A particle in a polyomino of 15 squares

· · · A ·
B C D E ·
F G H I J
K L M N O

A to O are unit squares. Bound the lowest eigenvalue λ of the continuum −∇² in the lettered region, with ψ = 0 on its walls. Where is the coarse lower bound's slack?

Bounds are rounded outwards (lower ones down, upper ones up). Gaps come from the printed bounds.

Enlarging the region lowers λ, so the enclosing 5×4 box gives λ ≥ π²(1/25 + 1/16) ≥ 1.011. Rounding it into a disc of the same area 15 also lowers it (Faber–Krahn), so λ ≥ 2.4048²π/15 ≥ 1.211. Along a wall-to-wall chord of length ℓ, the kinetic energy is at least π²/ℓ² per unit probability. Summed over the axis-parallel chords through a point, 1/ℓ² is 1/25 + 1/16 = 41/400 in I and N; 1/16 + 1/16 = 1/8 in E; 1/25 + 1/9 = 34/225 in F, G, H, K, L and M; 1/16 + 1/9 = 25/144 in B, C and D; 1/25 + 1/4 = 29/100 in J and O; 1/16 + 1 = 17/16 in A. So λ ≥ 41π²/400 ≥ 1.011.

The inscribed 4×3 rectangle BCDEFGHIKLMN gives λ ≤ 25π²/144 ≤ 1.714. A better trial state mixes the normalized ground states of two rectangles, each extended by zero: u₁ on BCDEFGHIKLMN (4×3, level 1.714) and u₂ on FGHIJKLMNO (5×2, level 2.863). Where they overlap, (∫uᵢuⱼ, ∫∇uᵢ·∇uⱼ) is (0.753, 1.13) for u₁u₂. These are rounded to the safe side, and ψ = 20u₁ + 3u₂ has ∫ψ² ≥ 499.36 and ∫|∇ψ|² ≤ 846.967, so λ ≤ 1.697.

Hersch's method gives each shared edge its own number p, and adds p∫ψ² over that edge to the energy on one side and −p∫ψ² on the other, which changes nothing in total. Each square then separates into intervals with these Robin coefficients at their ends (∞ at walls), and λ is at least the lowest square's level. The table gives each interval's two coefficients and its ground state, with rounded constants and coordinates measured within the square, and adds up the exact levels, each rounded down.

square | x ends: ground state | y ends: ground state | level ≥
A | (∞, ∞): sin(πx) | (−2.89, ∞): sinh(2.87(1−y)) | 9.869 − 8.246 = 1.623
B | (∞, −0.83): sin(0.702x) | (−0.61, ∞): sin(1.04(1−y)) | 0.492 + 1.082 = 1.574
C | (0.83, −0.13): cos(0.691x − 0.88) | (−0.6, ∞): sin(1.05(1−y)) | 0.477 + 1.108 = 1.585
D | (0.13, 0.27): cos(0.619x − 0.21) | (−0.57, ∞): sin(1.09(1−y)) | 0.382 + 1.184 = 1.566
E | (−0.27, ∞): sin(1.38(1−x)) | (−0.88, 2.89): sinh(0.567(1−y) + 0.20) | 1.896 − 0.322 = 1.574
F | (∞, −0.84): sin(0.682x) | (0.61, 0.61): cos(1.05y − 0.53) | 0.464 + 1.105 = 1.569
G | (0.84, −0.14): cos(0.685x − 0.89) | (0.61, 0.6): cos(1.05y − 0.53) | 0.469 + 1.097 = 1.566
H | (0.14, 0.41): cos(0.714x − 0.19) | (0.59, 0.57): cos(1.03y − 0.52) | 0.510 + 1.056 = 1.566
I | (−0.41, 1.53): sin(0.597(1−x) + 0.37) | (0.5, 0.88): cos(1.10y − 0.43) | 0.356 + 1.211 = 1.567
J | (−1.53, ∞): sinh(1.33(1−x)) | (0.48, ∞): sin(1.83(1−y)) | −1.769 + 3.340 = 1.571
K | (∞, −0.83): sin(0.702x) | (∞, −0.61): sin(1.04y) | 0.492 + 1.082 = 1.574
L | (0.83, −0.12): cos(0.700x − 0.87) | (∞, −0.61): sin(1.04y) | 0.490 + 1.082 = 1.572
M | (0.12, 0.35): cos(0.664x − 0.18) | (∞, −0.59): sin(1.06y) | 0.440 + 1.133 = 1.573
N | (−0.35, 0.94): sin(0.466(1−x) + 0.46) | (∞, −0.5): sin(1.17y) | 0.217 + 1.358 = 1.575
O | (−0.94, ∞): sin(0.422(1−x)) | (∞, −0.48): sin(1.19y) | 0.177 + 1.407 = 1.584

Hence λ ≥ 1.566, set by D, G and H. Subdividing tightens this. Each row below uses the optimal p on its grid for the lower bound, and Rayleigh–Ritz with piecewise biquadratic functions for the upper one. Graded parts grow as 1:3:5:… from both ends.

parts per side | numbers p | functions | lower | upper | gap/upper | time
1 | 21 | 43 | 1.570 | 1.607 | 2.3% | 8 ms
2 equal | 102 | 205 | 1.582 | 1.602 | 1.2% | 20 ms
4 equal | 444 | 889 | 1.5907 | 1.5995 | 0.55% | 40 ms
8 equal | 1848 | 3697 | 1.5949 | 1.5989 | 0.25% | 0.2 s
8 graded | 1848 | 3697 | 1.5965 | 1.5985 | 0.13% | 0.2 s
16 graded | 7536 | 15073 | 1.59787 | 1.59844 | 0.036% | 0.9 s

The certificate's 1.566 closes 92% of the gap between Faber–Krahn's 1.211 and the upper bound 1.59844.

With undivided squares, the best p makes all 15 levels equal, and their Lagrange multipliers act as probabilities. On the best trial state the 15 inequalities have a total slack of 1.59844 − 1.570 ≈ 0.028. The shares, uncertified, are:

square | multiplier | trial probability | slack
H | 24.9% | 25.1% | 1.8%
G | 19.2% | 20.2% | 0.3%
I | 11.6% | 10.5% | 56.1%
M | 8.0% | 8.3% | 0.2%
D | 8.3% | 8.0% | 5.0%
L | 6.1% | 6.5% | <0.1%
C | 6.2% | 6.5% | 0.1%
F | 3.8% | 4.1% | <0.1%
N | 4.4% | 4.1% | 1.6%
E | 3.2% | 2.7% | 23.4%
K, B (each) | 1.2% | 1.3% | <0.1%
J | 1.1% | 0.8% | 8.3%
O | 0.7% | 0.6% | 0.6%
A | 0.1% | <0.1% | 2.6%